Exactly solvable pieces for the spin-1 Heisenberg model on the hyperhoneycomb lattice, J = (1, 1/2)

Spins 1 sit on the infinite hyperhoneycomb lattice (the three-coordinated net (10,3)-b). Its 3D cell has four sites (A1 to A4), and A2(0,1,0) is A2 shifted by (0,1,0) cells. Each cell's six bonds form two symmetry classes:
class 1, J₁ = 1: A1–A4, A2–A3 (making dimers)
class 2, J₂ = 1/2: A1–A2, A1–A2(0,1,0), A3–A4(0,0,−1), A3–A4(1,0,−1) (making chains)
H = Σ J Sᵢ·Sⱼ counts each bond once, with ħ = 1. Bound the ground-state energy per site, e.

Decimal bounds are rounded outwards (lower ones down, upper ones up). Gaps and percentages come from the printed numbers.

Let cₖ be the mean of ⟨S·S⟩ over class k. The classes have 1/2 and 1 bonds per site, so e = (1/2)c₁ + (1/2)c₂. An operator inequality on a small piece, averaged over its symmetry copies, constrains c₁ and c₂ in any state. Minimizing e under such constraints gives a lower bound. A piece's sites are numbered as listed, and a sum of spins shares its letter with its quantum number.

Single bonds allow −2 ≤ c₁, c₂ ≤ 1, so e ≥ −2, with the optimum c = (−2, −2).

Stars.
(a) On the two-arm star {A1, A2, A4}, K = S₂+S₃ and T = S₁+K give S₁·K = (1/2)T(T+1) − (1/2)K(K+1) − 1, with minimum −3 at (K, T) = (2, 1) (next −2 at (1, 0), then −1 at (1, 1) and (2, 2)). Its bonds 1–3 (class 1) and 1–2 (class 2) give c₁ + c₂ ≥ −3, which the last optimum's −4 violates.
By (a), e = (1/2)(c₁ + c₂) ≥ −3/2, now at c = (−2, −1).

Trial states give upper bounds.
Put A2 and A4 down and A1 and A3 up in every cell. Then 2 of 2 and 4 of 4 bonds are antiparallel, so c = (−1, −1) and e ≤ −1.
On each antiparallel bond, with i up and j down, now apply exp(−2iθ SˣᵢSʸⱼ), and write s = sin θ, u = cos θ. These gates commute, and a partner of spin S shortens a site's mean spin by u^(2S). Summing 2S over a site's partners gives m = 6. With g = uᵐ⁻¹, a gated bond's ⟨S·S⟩ is multiplied by gᵢgⱼ + s(gᵢ + gⱼ):
  c₁ = −u¹⁰ − 2su⁵
  c₂ = −u¹⁰ − 2su⁵
At s = 0.18, c ≈ (−1.1797, −1.1797) and e ≤ −1.1797.
Or isolate the bonds {A1, A4} and {A2, A3}, repeated in every cell. Rotation-averaged ground states make all other bonds vanish. So e ≤ (−2 × 2)/4 = −1.

Each row keeps the pieces above it, except in the last column. Gaps run from the exact fractions above to the −1.1797 of the gated state, relative to its magnitude.
pieces added | inequalities kept for these pieces (the strongest for each left side) | e ≥ | gap | e ≥ from these and single bonds
single bonds | 4 | −2.0000 | 70% | −2.0000
stars | 3 | −1.5000 | 27% | −1.5000
Of the inequalities kept in all rows together, two aren't printed above, as no bound in the table needs them.

So −1.5000 ≤ e ≤ −1.1797. With e ≤ −1.1797, the inequalities above force c₁ ≤ −0.359; c₂ ≤ −0.359.

Varying J₂ alone also uses:
  2c₂ ≥ −3, from equal weights on the two-arm star {A1, A2, A2(0,1,0)}
  c₁ + 2c₂ ≥ −4, from equal weights on the three-arm star {A1, A2, A4, A2(0,1,0)}
The bound is then a broken line:
J₂ | optimal c | e ≥
0 to 1 | (−2, −1) | −1 − J₂
1 to 2 | (−1, −3/2) | −1/2 − (3/2)J₂